Bounds on the magnetization of the Hubbard model on the chain at n = 1/3

Spin-½ electrons move on an infinite one-dimensional lattice. The bonds are j–(j+1). Each site has two bonds.

  H = −Σ_bonds t T_ij + Σ_sites U d_i,

with T_ij = Σ_σ (c†_iσ c_jσ + h.c.), n_i = n_i↑ + n_i↓ and d_i = n_i↑ n_i↓. Here t = 1 and U = 8. There are n = 1/3 electrons per site. Let m be twice the total Sᶻ per site, and e(m) the lowest energy per site at that m. How large can m be in a ground state, with and without a field term −b m?

Bounds are rounded outwards (lower ones down, upper ones up), and the lines' intercepts down. Percentages come from the printed numbers, and the percentage of saturation is rounded up.

Lower bounds come from Anderson's argument. In a symmetry-averaged state equivalent terms have equal means, so one cell of H − μ Σ n_i − 2bSᶻ has the same mean as any cluster operator h with the same total coefficient for each type of term. That mean is at least the lowest level of h over all particle numbers. The coefficients are optimized on the sites 0 1 2 3, and then on 0 1 2 3 4 5 6, there with T_ij and S_i·S_j allowed on further pairs (S_i the spin at i), in 3 s a point. Upper bounds are from matrix-product states of bond dimension up to 56. The gap between the two is given relative to the energy 0.5707 that the lowest trial state gains over uncorrelated sites, filled at random so as to minimize just the on-site terms. These have energy 0.

At m = 1/15, with sites numbered from 1 as listed, the coefficients on four sites, at μ = −1.26 and b = 0.01, round to
  h = −0.58(T_12 + T_34)/2 − 0.42 T_23 + 2.24(d_1 + d_4)/2 + 5.76(d_2 + d_3)/2 + 0.31(n_1 + n_4)/2 + 0.95(n_2 + n_3)/2 − 0.04(Sᶻ_1 + Sᶻ_4)/2 + 0.02(Sᶻ_2 + Sᶻ_3)/2.
With 0, 1, 2, … electrons the lowest levels are about 0.00, −0.191, −0.192, 0.06, 0.72, 2.07, 3.50, 6.71, 10.52. The proved minimum gives e ≥ −0.1917 − 1.26 × 1/3 + 0.01 × 1/15 ≥ −0.6111. A separate certificate, not shown, has less rounded coefficients, and its own minimum over all particle numbers gives −0.6099.

At m = 1/5, the coefficients on four sites, at μ = −1.15 and b = 0.11, round to
  h = −0.57(T_12 + T_34)/2 − 0.43 T_23 + 2.14(d_1 + d_4)/2 + 5.86(d_2 + d_3)/2 + 0.29(n_1 + n_4)/2 + 0.86(n_2 + n_3)/2 − 0.2(Sᶻ_1 + Sᶻ_4)/2 − 0.02(Sᶻ_2 + Sᶻ_3)/2.
The levels are about 0.00, −0.244, −0.244, −0.06, 0.61, 1.88, 3.27, 6.47, 10.30. The proved minimum gives e ≥ −0.2444 − 1.15 × 1/3 + 0.11 × 0.2 ≥ −0.6058. A separate certificate with less rounded coefficients gives −0.6052.

The table's other lower bounds, including all those on 7 sites, come from separate certificates that are not shown. Unless stated otherwise, what follows uses the better lower bound in each row. Full polarization is m = 1/3. Each certificate holds at every m, as a line of slope b below e(m).
m | lower bound, 4 sites | lower bound, 7 sites | upper bound | gap | the better bound's line
0 | −0.6100 | −0.5870 | −0.5707 | 2.9% | −0.587
1/15 | −0.6099 | −0.5856 | −0.5696 | 2.8% | −0.5886 + 0.045m
1/9 | −0.6095 | −0.5834 | −0.5679 | 2.7% | −0.5896 + 0.055m
1/6 | −0.6086 | −0.5801 | −0.5648 | 2.7% | −0.5908 + 0.064m
1/5 | −0.6052 | −0.5778 | −0.5625 | 2.7% | −0.5926 + 0.074m
1/3 | −0.5899 | −0.5659 | −0.5513 | 2.6% | –
At full polarization any large enough b will do, so no line is listed.

Without a field, no line may lie above a trial energy at the ground state's m. Here the state with m = 0 reaches −0.5707, so m ≤ (−0.5707 + 0.5926)/0.074 ≤ 0.30. That is 90% of saturation at most. By convexity and spin reversal e(0) is the minimum, so full polarization costs at least −0.5659 + 0.5707 = 0.0048 and at most −0.5513 + 0.5870 = 0.0357 per site. To beat the state with m = 0, saturation needs b ≥ (−0.5659 + 0.5707)/(1/3) ≥ 0.014.

Convexity also brackets the field that holds a given m between chords (lower limits under 0.01 are left out):
  m = 1/15: b ≤ (−0.5513 + 0.5856)/(4/15) ≤ 0.13
  m = 1/9: b ≤ (−0.5513 + 0.5834)/(2/9) ≤ 0.15
  m = 1/6: b ≤ (−0.5513 + 0.5801)/(1/6) ≤ 0.18
  m = 1/5: b ≤ (−0.5513 + 0.5778)/(2/15) ≤ 0.20